Weighted Anderson clusters for the spin-3/2 Heisenberg J₁–J₂ chain with biquadratic exchange

Each site n ∈ ℤ has a spin Sₙ of length 3/2 (ħ = 1), and

H = Σₙ [Sₙ·Sₙ₊₁ + Sₙ·Sₙ₊₂ − 0.1 [(Sₙ·Sₙ₊₁)² + (Sₙ·Sₙ₊₂)²]].

Bound the ground-state energy per site, e, by sharing each coupling among its copies in a finite cluster, equally and then optimally.

Gaps come from the printed, rounded bounds.

If the translates of K add up to H, then e is at least K's lowest level. All bounds are verified and rounded outwards. On S₁S₂S₃, equal shares give

K = (1/2) (S₁·S₂ + S₂·S₃) + S₁·S₃ − (1/20) [(S₁·S₂)² + (S₂·S₃)²] − (1/10) (S₁·S₃)².

For total spin 3/2, with S₁ + S₂ of length 0, 1, 2 or 3, the matrix is [[−105/32, −21√3/32, −9√5/40, 0], [−21√3/32, −2883/800, −6√15/25, −9√21/200], [−9√5/40, −6√15/25, −111/32, −87√35/800], [0, −9√21/200, −87√35/800, −4077/800]]. The sectors of K begin at −4.9875 for total spin ½ (2 multiplets), −5.665 for 3/2 (4), −3.146 for 5/2 (3), 0.3 for 7/2 (2) and 3.4875 for 9/2 (1). So e ≥ −5.665.

On S₁…S₅, equal shares give

K = (1/4) (S₁·S₂ + S₂·S₃ + S₃·S₄ + S₄·S₅) + (1/3) (S₁·S₃ + S₂·S₄ + S₃·S₅) − (1/40) [(S₁·S₂)² + (S₂·S₃)² + (S₃·S₄)² + (S₄·S₅)²] − (1/30) [(S₁·S₃)² + (S₂·S₄)² + (S₃·S₅)²].

The lowest sectors of K begin at −4.949 for total spin ½ (20 multiplets), −5.0742 for 3/2 (34), −4.372 for 5/2 (36) and −3.426 for 7/2 (30). So e ≥ −5.075.

The lowest multiplet has ⟨S₁·S₂⟩ = −0.66, ⟨S₂·S₃⟩ = −0.15, ⟨S₃·S₄⟩ = −0.15 and ⟨S₄·S₅⟩ = −0.66; ⟨S₁·S₃⟩ = −2.81, ⟨S₂·S₄⟩ = −3.55 and ⟨S₃·S₅⟩ = −2.81; ⟨(S₁·S₂)²⟩ = 5.74, ⟨(S₂·S₃)²⟩ = 5.32, ⟨(S₃·S₄)²⟩ = 5.32 and ⟨(S₄·S₅)²⟩ = 5.74; ⟨(S₁·S₃)²⟩ = 9.42, ⟨(S₂·S₄)²⟩ = 12.94 and ⟨(S₃·S₅)²⟩ = 9.42. To first order, moving part of a positive coupling to a copy with a higher mean, or of a negative coupling to a copy with a lower mean, raises the level. Optimizing and rounding gives

K = 0.23 S₁·S₂ + 0.27 S₂·S₃ + 0.27 S₃·S₄ + 0.23 S₄·S₅ + 0.48 S₁·S₃ + 0.04 S₂·S₄ + 0.48 S₃·S₅ − 0.05 (S₂·S₃)² − 0.05 (S₃·S₄)² − 0.05 (S₁·S₃)² − 0.05 (S₃·S₅)².

The lowest sectors of K begin at −4.668 for total spin ½, −4.709 for 3/2, −4.658 for 5/2 and −4.610 for 7/2. So e ≥ −4.709. This cluster's −4.684 in the table below uses the shares before rounding.

Matrix-product states of bond dimension χ give e ≤ −4.012 (χ = 2), −4.287 (χ = 4), −4.373 (χ = 8), −4.409 (χ = 16), −4.425 (χ = 32) and −4.431 (χ = 48). The table has each cluster's lower bound with equal shares, that level's total spin, and the bound with optimized shares. A gap is the distance to −4.431 as a fraction of that bound's depth below the infinite-temperature energy of −0.9375.

cluster | states | equal shares | total spin | gap | optimized | gap | time
S₁S₂S₃ | 64 | −5.665 | 3/2 | 35% | −5.665 | 35% | 0.01 s
S₁…S₄ | 256 | −6.177 | 0 | 50% | −5.665 | 35% | 0.03 s
S₁…S₅ | 1024 | −5.075 | 3/2 | 18% | −4.684 | 7.2% | 0.2 s
S₁…S₆ | 4096 | −5.328 | 0 | 26% | −4.668 | 6.8% | 1 s
S₁…S₇ | 16384 | −4.831 | ½ | 11% | −4.615 | 5.3% | 3 s

So −4.615 ≤ e ≤ −4.431. The lower bound comes from the row S₁…S₇, by a separate certificate that is not printed. Optimized, S₁…S₅ already beats the −4.831 of seven spins with equal shares. On S₁…S₆ optimizing gains 0.660. With the rest kept equal, reweighting Sₙ·Sₙ₊₁ and Sₙ·Sₙ₊₂ alone recovers 94% of the unrounded gain; (Sₙ·Sₙ₊₁)² and (Sₙ·Sₙ₊₂)² alone, 80% (separate gains need not add up).

On S₁…S₇, the rounded shares below, listed from left to right, prove e ≥ −4.638. This cluster's −4.615 in the table above uses the shares before rounding. At the optimum, some state of the lowest level gives all copies of a term one mean. The means are uncertified.

term | copies' means at equal shares | new shares | common mean at the optimum | trial state
Sₙ·Sₙ₊₁ | −2.03, 0.81, −0.75, −0.75, 0.81, −2.03 | 0.12, 0.16, 0.22, 0.22, 0.16, 0.12 | −0.312 | −0.391
Sₙ·Sₙ₊₂ | −2.93, −2.90, −2.25, −2.90, −2.93 | 0.23, 0.05, 0.44, 0.05, 0.23 | −2.805 | −2.563
(Sₙ·Sₙ₊₁)² | 6.27, 3.99, 5.17, 5.17, 3.99, 6.27 | 0, −0.04, −0.01, −0.01, −0.04, 0 | 5.734 | 6.404
(Sₙ·Sₙ₊₂)² | 9.18, 9.44, 6.61, 9.44, 9.18 | −0.03, 0, −0.04, 0, −0.03 | 9.232 | 8.368

Periodic rings have the uncertified energies per site −4.1505 for 6 sites (above [−4.615, −4.431]), −4.4892 for 7 (inside) and −4.5760 for 8 (inside).